Bounds on the strength of the ¹A₁ → ¹B₁ line of HSiN

HSiN is linear, in the order H–Si–N along z. It has Si–H = 1.49 Å and Si–N = 1.57 Å. Ĥ is the Coulomb Hamiltonian of 10 electrons (12 more are frozen) in 9 orbitals: 5σ² 6σ² 7σ² 2π⁴ of Hartree–Fock (RHF) in cc-pVDZ, and the 4 virtual combinations closest to the STO-3G space. Its rounded integrals define a finite-basis problem, not the continuum one. Energies are in mEh, with totals counted from E(RHF) = −343.798 Eh. The Fock levels are 5σ −1020 (72% on N), 6σ −675 (50% on Si), 7σ −450 (74% on N), 2π −366 (62% on N), 8σ 179 (45% on Si), 3π 202 (63% on Si) and 9σ 782 (61% on Si). Percentages are uncertified weights of orbitals on atoms and, below, of vectors in excitations i → a of the RHF determinant (only the largest are listed). The active orbitals are then relaxed to minimize the mean energy of the two states below (CASSCF), and keep their names.

ψ₀ is the lowest of 1436 ¹A₁ states and ψ₁ the lowest of 1308 ¹B₁ states (in C₂v), ω above it. In the full point group, either may be one component of a degenerate level. Bound T = |⟨ψ₁|Σx|ψ₀⟩|, with the sum over electrons, in bohr, and this component's oscillator strength f = ⅔ωT² (ω in Eh), given sharp floors under the next level of each symmetry. The trial pairs φ₀, φ₁ start from the determinant with RHF's occupations and its best combination of single excitations (rank 0/1), and are improved by configuration interaction up to the given excitation ranks. Bounds are rounded outwards. Widths are taken from the printed bounds; other table entries, intermediate steps and diagnostics use unrounded values.

As an exception, the bounds on f come from the printed ones on T and ω. The sines s₀ and s₁ and the margin e are rounded up.

ψ₁ is 83% 2π → 8σ and 5.7% 2π² → 8σ 3π. The second levels, rounded down and proved by untimed Cholesky factorizations, are β = 48 for ¹A₁ (67% 7σ → 8σ) and 140 for ¹B₁ (85% 7σ → 3π). Filling the highest eigenvalues of x in these orbitals, 1.39, 0.74, 0, 0 and 0, with 10 electrons gives ‖Σx‖ ≤ 4.3.

A trial state with mean energy E and spread σ is within an angle tan θ ≤ σ/(β − E) of its target; call the resulting sines s₀ and s₁. Let t = |⟨φ₁|Σx|φ₀⟩|, and let Δ_j = √(‖Σx φ_j‖² − t²) be the size of whatever else the operator makes of φ_j. Splitting each ψ along and across its φ, Cauchy–Schwarz puts T within e = s₁Δ₀ + s₀Δ₁ + s₀s₁‖Σx‖ of t cos θ₀ cos θ₁.

At rank 5/6, tan θ₀ ≤ 41.30/(48 + 159.19) and tan θ₁ ≤ 5.066/(140 − 9.86), so s₀ = 0.196 and s₁ = 0.0390. There t = 0.7003, Δ₀ = 1.21 (62% 6σ → 3π and 22% 7σ → 3π) and Δ₁ = 1.66 (34% 6σ 2π → 8σ 3π and 19% 5σ → 8σ). So e = 0.0390×1.21 + 0.196×1.66 + 0.196×0.0390×4.3 ≈ 0.41, and T lies between 0.9800×0.7003 − e and 0.7003 + e, in [0.28, 1.11]. Temple's corrections σ²/(β − E) are 8.23 and 0.197, which put ω in [168.8, 177.3] about E₁ − E₀ = 169.05.
trial pair | dimensions | ms | t | Δ₀ | Δ₁ | s₀ | s₁ | T | ω | f
rank 0/1 | 1/5 | 0.6 | 0.7748 | 1.23 | 1.85 | no bound, as E > β | – | – | – | –
rank 2/3 | 78/265 | 10 | 0.7169 | 1.21 | 1.68 | 0.732 | 0.826 | [0, 5.6] | [−82, 381] | ≤ 8.0
rank 3/4 | 298/678 | 100 | 0.7044 | 1.21 | 1.66 | 0.706 | 0.497 | [0, 4.0] | [112, 343] | [0, 3.7]
rank 4/5 | 751/1077 | 400 | 0.7001 | 1.21 | 1.66 | 0.273 | 0.234 | [0, 1.8] | [161, 186] | [0, 0.41]
rank 5/6 | 1163/1265 | 630 | 0.7003 | 1.21 | 1.66 | 0.196 | 0.0390 | [0.28, 1.11] | [168.8, 177.3] | [0, 0.15]
rank 6/7 | 1380/1305 | 840 | 0.7001 | 1.21 | 1.66 | 0.0348 | 0.00198 | [0.63, 0.77] | [169.64, 169.90] | [0.044, 0.068]

At rank 6/7, 96% of e comes from the lower state's angle alone; the upper state is 130 below its β, and the lower one 208. T's interval, of first order in the errors, is 20% of its middle wide, while ω's, of second order, is 0.15%. This space has no diffuse or outer correlating orbitals, so the real line can lie far from the model's. The starting pair gives f = 0.0608, inside the enclosure.

Varying Si–H, with new orbitals, rank 6/7 gives:
Si–H | upper state | s₀ | s₁ | T | ω
1.30 Å | 83% 2π → 8σ | 0.0250 | 0.00180 | [0.761, 0.851] | [188.06, 188.21]
1.49 Å | 83% 2π → 8σ | 0.0348 | 0.00198 | [0.63, 0.77] | [169.64, 169.90]
1.70 Å | 80% 2π → 8σ | 0.0481 | 0.00226 | [0.50, 0.68] | [143.67, 144.13]
2.00 Å | 72% 2π → 8σ | 0.0746 | 0.00269 | [0.34, 0.61] | [102.44, 103.38]
2.40 Å | 61% 2π → 8σ and 23% 7σ 2π → 8σ² | 0.121 | 0.00349 | [0.18, 0.60] | [58.1, 60.2]

The energy ω falls at each step from 1.30 Å to 2.40 Å.